Necessary and sufficient conditions for the well r²e^(−r) + e^(−4r) to bind

In the continuum in three dimensions, H = −∇² − g v(r) (ħ = 1, mass ½), with v(r) = r²e^(−r) + e^(−4r). For angular momenta ℓ = 0, 1, 2, 3, 5, 6 and 12, bound the coupling at which the first bound state appears.

Bounds and their coefficients are rounded outwards (lower bounds down, sufficient couplings up). The table of lower bounds and the errors come from the printed numbers.

With t = ln r and λ = ℓ + ½, a sector binds exactly when some w(t), which stands for √r times the radial function, has ∫(w′² + λ²w²) dt < g∫q w² dt, where q = r²v. Hölder's inequality and the sharp Sobolev inequality on the line then require g^p I(p) ≥ C(2λ)^(2p−1), with I(p) = ∫q^p dt and C = p^p Γ(p)²/((p − 1)^(p−1) Γ(2p)) (Glaser–Martin–Grosse–Thirring). p = 1 is Bargmann's condition.

I(1) = ∫ [r³e^(−r) + r e^(−4r)] dr = 6 + 1/16 = 97/16 = 6.0625, so g ≥ 32λ/97
I(5/4) = ∫ r^(3/2) (r²e^(−r) + e^(−4r))^(5/4) dr ≈ 7.90177, so g ≥ 0.49338λ^(6/5)
I(3/2) = ∫ r²(r²e^(−r) + e^(−4r))^(3/2) dr ≈ 10.5605, so g ≥ 0.53054λ^(4/3)
I(2) = ∫ [r⁷e^(−2r) + 2r⁵e^(−5r) + r³e^(−8r)] dr = 315/16 + 48/3125 + 3/2048 = 126107679/6400000 ≈ 19.7043, so g ≥ 0.52025λ^(3/2)
I(3) = ∫ [r¹¹e^(−3r) + 3r⁹e^(−6r) + 3r⁷e^(−9r) + r⁵e^(−12r)] dr = 492800/6561 + 35/1944 + 560/1594323 + 5/124416 ≈ 75.1289, so g ≥ 0.45762λ^(5/3)
I(4) = ∫ [r¹⁵e^(−4r) + 4r¹³e^(−7r) + 6r¹¹e^(−10r) + 4r⁹e^(−13r) + r⁷e^(−16r)] dr ≈ 304.504, so g ≥ 0.41076λ^(7/4)
I(6) = ∫ [r²³e^(−6r) + 6r²¹e^(−9r) + 15r¹⁹e^(−12r) + 20r¹⁷e^(−15r) + 15r¹⁵e^(−18r) + 6r¹³e^(−21r) + r¹¹e^(−24r)] dr ≈ 5456.19, so g ≥ 0.35559λ^(11/6)
p → ∞ is Hardy's bound. q peaks at r ≈ 4.00, where dq/dr = (4r³ − r⁴)e^(−r) + (2r − 4r²)e^(−4r) vanishes, and q ≤ 4.6889 gives g ≥ 0.21326λ².

The resulting lower bounds on g are:
ℓ | p = 1 | 5/4 | 3/2 | 2 | 3 | 4 | 6 | ∞
0 | 0.164 | 0.2147 | 0.2105 | 0.183 | 0.144 | 0.122 | 0.0997 | 0.0533
1 | 0.494 | 0.802 | 0.910 | 0.9557 | 0.899 | 0.835 | 0.747 | 0.479
2 | 0.824 | 1.48 | 1.80 | 2.056 | 2.107 | 2.041 | 1.90 | 1.33
3 | 1.15 | 2.21 | 2.81 | 3.40 | 3.692 | 3.678 | 3.53 | 2.61
5 | 1.81 | 3.81 | 5.15 | 6.71 | 7.84 | 8.113 | 8.096 | 6.45
6 | 2.14 | 4.66 | 6.43 | 8.62 | 10.36 | 10.86 | 10.997 | 9.01
12 | 4.12 | 10.2 | 15.3 | 22.9 | 30.8 | 34.1 | 36.47 | 33.3

Martin's s-wave condition is g² ∫v dr ∫r²v dr ≥ 1. Here ∫v dr = 2 + 1/4 = 9/4 = 2.25 and ∫r²v dr = 24 + 1/32 = 769/32 = 24.03125, so g ≥ 0.135.

Any trial w gives a sufficient coupling, the left side's integral over the right's. Calogero's has a kink at r = R, and the Sobolev optimizers are smooth.
ℓ = 0: √min(r/R, R/r) with R = 3.8 gives 1/4.1497, or 0.241. √sech(ln(r/3.6)) gives (3π/8)/5.37998, or 0.2190.
ℓ = 1: min(r/R, R/r)^(3/2) with R = 3.9 gives 3/2.4212, or 1.240. sech(3 ln(r/3.8)/2) gives 4/4.16909, or 0.95945.
ℓ = 2: min(r/R, R/r)^(5/2) with R = 3.9 gives 5/1.6611, or 3.02. sech²(5 ln(r/3.8)/4) gives 8/3.75752, or 2.1291.
ℓ = 3: min(r/R, R/r)^(7/2) with R = 3.9 gives 7/1.2495, or 5.61. sech²(7 ln(r/3.9)/4) gives (56/5)/3.01532, or 3.7144.
ℓ = 5: min(r/R, R/r)^(11/2) with R = 4 gives 11/0.82663, or 13.31. sech³(11 ln(r/3.9)/6) gives (704/35)/2.45905, or 8.180.
ℓ = 6: min(r/R, R/r)^(13/2) with R = 4 gives 13/0.70531, or 18.5. sech⁵(13 ln(r/3.9)/10) gives (6656/231)/2.61276, or 11.029.
ℓ = 12: min(r/R, R/r)^(25/2) with R = 4 gives 25/0.37275, or 67.1. sech⁸(25 ln(r/4)/16) gives (163840/2431)/1.81357, or 37.163.

A validated node count gives the true thresholds, and relative errors are measured from the middle of its interval. The table has them for the better upper bound and for the best finite p above. Its last columns share out the latter's loss, unless that is negligible, between the two inequalities, in the true state (uncertified).
ℓ | between | upper bound's error | p | its error | Hölder's share | Sobolev's
0 | 0.21629 and 0.21630 | 1.3% | 5/4 | 0.74% | 73% | 27%
1 | 0.958666 and 0.958667 | 0.082% | 2 | 0.31% | 82% | 18%
2 | 2.12052 and 2.12053 | 0.40% | 3 | 0.64% | 64% | 36%
3 | 3.70584 and 3.70585 | 0.23% | 3 | 0.37% | 63% | 37%
5 | 8.1522 and 8.1523 | 0.34% | 4 | 0.48% | 57% | 43%
6 | 11.0144 and 11.0145 | 0.13% | 6 | 0.16% | 58% | 42%
12 | 37.1406 and 37.1407 | 0.060% | 6 | 1.8% | 52% | 48%